Ground-state positivity for a compass model on a tree of six sites

Each site has a spin ½ with Pauli matrices X, Y, Z, and a string is a product of these. Without a trial state, bound ⟨O⟩ from below in every ground state, for
  (a) H = X₁X₂ + Z₂Z₃ + Y₃Y₄ + X₃X₅ + Z₅Z₆
    O = −Z₅Z₆
  (b) H = −Z₁Z₂ − X₂X₃ − 3Y₃Y₄ − Z₃Z₅ − X₅X₆
    O = X₅X₆
  (c) H = Z₁Z₂ + X₂X₃ + Y₃Y₄ + Z₃Z₅ + X₅X₆
    O = −Y₃Y₄
  (d) H = 3X₁X₂ + 3Z₂Z₃ + 4X₃X₄ + 3Y₃Y₅ + 3X₅X₆
    O = −X₁X₂

Lower bounds are rounded down. Percentages come from the rounded numbers as printed.

(a) No operator A can lower a ground state's energy E₀, so ⟨A†[H, A]⟩ = ⟨A†(H − E₀)A⟩ ≥ 0. Write Re for the Hermitian part. Squares have nonnegative means in any state. Take
  A₁ = 3Y₅ + 4iX₅Z₆
    [H, A₁] = 6iX₃Z₅ − 6iX₅Z₆ − 8Y₅
    Re(A₁†[H, A₁]) = −48 − 18X₃X₅ − 50Z₅Z₆
  A₂ = 3X₅ − 2iY₅Z₆ + 2X₃
    A₂†A₂ = 17 + 12Z₅Z₆ + 12X₃X₅
Let W = 2Re(A₁†[H, A₁]) + 3A₂†A₂, and compare it with O term by term:
operator | coefficient in W | in 64·O
Z₅Z₆ | 2·(−50) + 3·12 = −64 | −64
X₃X₅ | 2·(−18) + 3·12 = 0 | 0
1 | 2·(−48) + 3·17 = −45 | 0
So 64·O = W + 45. As ⟨W⟩ ≥ 0, ⟨O⟩ ≥ 45/64 ≥ 0.7031.

Numerically (uncertified) the least mean is 0.908, of which the bound proves 77%.

(b) Take
  A₁ = 4Y₆ + 3iX₅Z₆
    [H, A₁] = 6Z₃Y₅Z₆ − 8iX₅Z₆ − 6Y₆
    Re(A₁†[H, A₁]) = −48 + 18Z₃Z₅ + 50X₅X₆
  A₂ = 3Z₅ − 2iY₅X₆ − 2Z₃
    A₂†A₂ = 17 − 12X₅X₆ − 12Z₃Z₅
Let W = 2Re(A₁†[H, A₁]) + 3A₂†A₂:
operator | in W | in 64·O
X₅X₆ | 2·50 + 3·(−12) = 64 | 64
Z₃Z₅ | 2·18 + 3·(−12) = 0 | 0
1 | 2·(−48) + 3·17 = −45 | 0
So 64·O = W + 45. Thus ⟨O⟩ ≥ 45/64 ≥ 0.7031.

Numerically the least mean is 0.971, of which the bound proves 72%.

(c) Take
  A₁ = 7Z₄ − 4iY₃X₄
    [H, A₁] = 8X₂Z₃X₄ + 14iY₃X₄ − 8Z₄ − 8X₃X₄Z₅
    Re(A₁†[H, A₁]) = −112 − 32X₂X₃ − 130Y₃Y₄ − 32Z₃Z₅
  A₂ = 8 + 5Y₃Y₄ + 4X₂X₃ + 4Z₃Z₅
    A₂² = 121 + 80Y₃Y₄ + 64X₂X₃ + 64Z₃Z₅
Let W = 2Re(A₁†[H, A₁]) + A₂²:
operator | in W | in 180·O
Y₃Y₄ | 2·(−130) + 80 = −180 | −180
X₂X₃ | 2·(−32) + 64 = 0 | 0
Z₃Z₅ | 2·(−32) + 64 = 0 | 0
1 | 2·(−112) + 121 = −103 | 0
So 180·O = W + 103. Thus ⟨O⟩ ≥ 103/180 ≥ 0.5722.

Numerically the least mean is 0.816, of which the bound proves 70%.

(d) Take
  A₁ = 4Z₁ + 3iY₁X₂
    [H, A₁] = −24iY₁X₂ − 18Z₁ − 18Y₁Y₂Z₃
    Re(A₁†[H, A₁]) = −144 − 150X₁X₂ − 54Z₂Z₃
  A₂ = 2 + 3Z₂Z₃ + 2iX₁Y₂Z₃
    A₂†A₂ = 17 + 12Z₂Z₃ + 12X₁X₂
Let W = 2Re(A₁†[H, A₁]) + 9A₂†A₂:
operator | in W | in 192·O
X₁X₂ | 2·(−150) + 9·12 = −192 | −192
Z₂Z₃ | 2·(−54) + 9·12 = 0 | 0
1 | 2·(−144) + 9·17 = −135 | 0
So 192·O = W + 135. Thus ⟨O⟩ ≥ 45/64 ≥ 0.7031.

Numerically the least mean is 0.928, of which the bound proves 76%.